Temple and Schur bounds for Fe₃Cu₂ as a ring of 5

Sites 1, 2, 3 are Fe³⁺ (s = 5/2); sites 4, 5 are Cu²⁺ (s = 1/2). H = Σ J Sᵢ·Sⱼ over 5 bonds (model values, cm⁻¹):
J = 40 on 1–2, 2–3
J = 24 on 3–4
J = 16 on 1–5
J = −10 on 4–5
Bound E(S), the lowest energy of total spin S, and find the ground state's spin.

Bounds are rounded outwards (lower ones down, upper ones up), and the squared elements w and the terms of Schur's sum are rounded up. Errors and differences come from the printed numbers.

With S(…) summing spins, H is H₀ = 40 S(1,3)·S₂ − 10 S₄·S₅ plus V = 16 S₁·S₅ + 24 S₃·S₄. If S(1,3), S(1,2,3) and S(4,5) have spins a, b and c, H₀ has Kambe's levels ε = −20 a(a+1) + 20 b(b+1) − 5 c(c+1) − 167.5. Piece by piece,
  16 S₁·S₅ ≥ −16×(1/2)×(5/2 + 1) = −28
  24 S₃·S₄ ≥ −24×(1/2)×(5/2 + 1) = −42
So V ≥ −28 − 42 = −70.

By Weyl, a sector's nth level is at least its nth ε − 70; ρ is this bound for n = 2. Its first Kambe state has ⟨H⟩ = η ≥ E, where each bond of V adds J × projection factors × the dot product of the groups it joins. V's squared elements w to other states follow from 6j symbols, and only nonzero ones are listed. Temple gives E ≥ η − Σw/(ρ − η) if η < ρ. The Schur complement gives E ≥ L if L < ρ and Σ w/(ε − 70 − L) ≤ η − L.

S = 3/2, 16 multiplets: (a, b, c) = (5, 5/2, 1) at ε = −602.5, (4, 3/2, 1) at −502.5, (4, 3/2, 0) at −492.5, (3, 1/2, 1) at −402.5, …
  η = −602.5 + 16×(6/7)×(1/2)×(−7/2) + 24×(6/7)×(1/2)×(−7/2) = −662.5, and ρ = −572.5.
  To (4, 3/2, 1) at −502.5: w = (16 − 24)²×11/48 < 14.67
  To (4, 3/2, 0) at −492.5: w = (16 + 24)²×55/144 < 611.2
  To (4, 5/2, 1) at −402.5: w = (16 − 24)²×11/144 < 4.889
  Temple: E ≥ −662.5 − 630.759/90 ≥ −669.51.
  Schur: L = −668.45 works, as 14.67/95.95 + 611.2/105.95 + 4.889/195.95 ≤ 0.153 + 5.769 + 0.025 = 5.947 ≤ 5.95.

S = 5/2, 21 multiplets: (a, b, c) = (5, 5/2, 1) at ε = −602.5, (5, 5/2, 0) at −592.5, (4, 3/2, 1) at −502.5, (5, 7/2, 1) at −462.5, …
  η = −602.5 + 16×(6/7)×(1/2)×(−1) + 24×(6/7)×(1/2)×(−1) = −8675/14, between −619.643 and −619.642, and ρ = −662.5.
  To (5, 5/2, 0) at −592.5: w = (16 − 24)²×45/28 < 102.9
  To (4, 3/2, 1) at −502.5: w = (16 − 24)²×77/216 < 22.82
  To (5, 7/2, 1) at −462.5: w = (16 + 24)²×75/392 < 306.2
  To (4, 5/2, 1) at −402.5: w = (16 − 24)²×11/1764 < 0.3991
  To (4, 5/2, 0) at −392.5: w = (16 + 24)²×55/1008 < 87.31
  To (4, 7/2, 1) at −262.5: w = (16 − 24)²×25/10584 < 0.1512
  Temple fails, as η ≥ ρ.
  Schur: L = −664.94 works, as 102.9/2.44 + 22.82/92.44 + 306.2/132.44 + 0.3991/192.44 + 87.31/202.44 + 0.1512/332.44 ≤ 42.173 + 0.247 + 2.312 + 0.003 + 0.432 + 0.001 = 45.168 ≤ 45.297.

S = 7/2, 20 multiplets: (a, b, c) = (5, 5/2, 1) at ε = −602.5, (5, 7/2, 1) at −462.5, (5, 7/2, 0) at −452.5, (4, 5/2, 1) at −402.5, …
  η = −602.5 + 16×(6/7)×(1/2)×(5/2) + 24×(6/7)×(1/2)×(5/2) = −7835/14, between −559.643 and −559.642, and ρ = −532.5.
  To (5, 7/2, 1) at −462.5: w = (16 + 24)²×405/1568 < 413.3
  To (5, 7/2, 0) at −452.5: w = (16 − 24)²×45/224 < 12.86
  To (4, 5/2, 1) at −402.5: w = (16 − 24)²×275/7056 < 2.495
  To (4, 7/2, 1) at −262.5: w = (16 − 24)²×5/1568 < 0.2041
  To (4, 7/2, 0) at −252.5: w = (16 + 24)²×5/2016 < 3.969
  Temple: E ≥ −559.643 − 432.8281/27.142 ≥ −575.59.
  Schur: L = −570.76 works, as 413.3/38.26 + 12.86/48.26 + 2.495/98.26 + 0.2041/238.26 + 3.969/248.26 ≤ 10.803 + 0.267 + 0.026 + 0.001 + 0.016 = 11.113 ≤ 11.117.

Diagonalization certifies −666.1328 ≤ E(3/2) ≤ −666.1327. Errors from that upper end, relative to η − E ≈ −662.5 + 666.1327 = 3.6327, with Schur and Ritz keeping the lowest Kambe states exactly:
  Weyl: ≥ −672.5 (175%)
  Temple: ≥ −669.51 (93%)
  1 state: ≥ −668.45 (64%), ≤ −662.5 (100%)
  2 states: ≥ −668.33 (60%), ≤ −662.60 (97.2%)
  3 states: ≥ −666.161 (0.78%), ≤ −666.072 (1.7%)
  5 states: ≥ −666.1368 (0.11%), ≤ −666.117 (0.43%)
  9 states: ≥ −666.1328 (<0.01%), ≤ −666.1327 (<0.01%)
Second-order perturbation theory, −662.5 − 14.67/100 − 611.2/110 − 4.889/200 ≈ −668.23, is too low by 58% of η − E.

For other spins Weyl gives E(1/2) ≥ −572.5 from (4, 3/2, 1), E(9/2) ≥ −532.5 from (5, 7/2, 1), E(11/2) ≥ −352.5 from (5, 9/2, 1), and no less for the rest. So S = 3/2 is lowest, by between −664.94 + 666.1327 = 1.1927 and −619.642 + 666.1328 = 46.4908 cm⁻¹.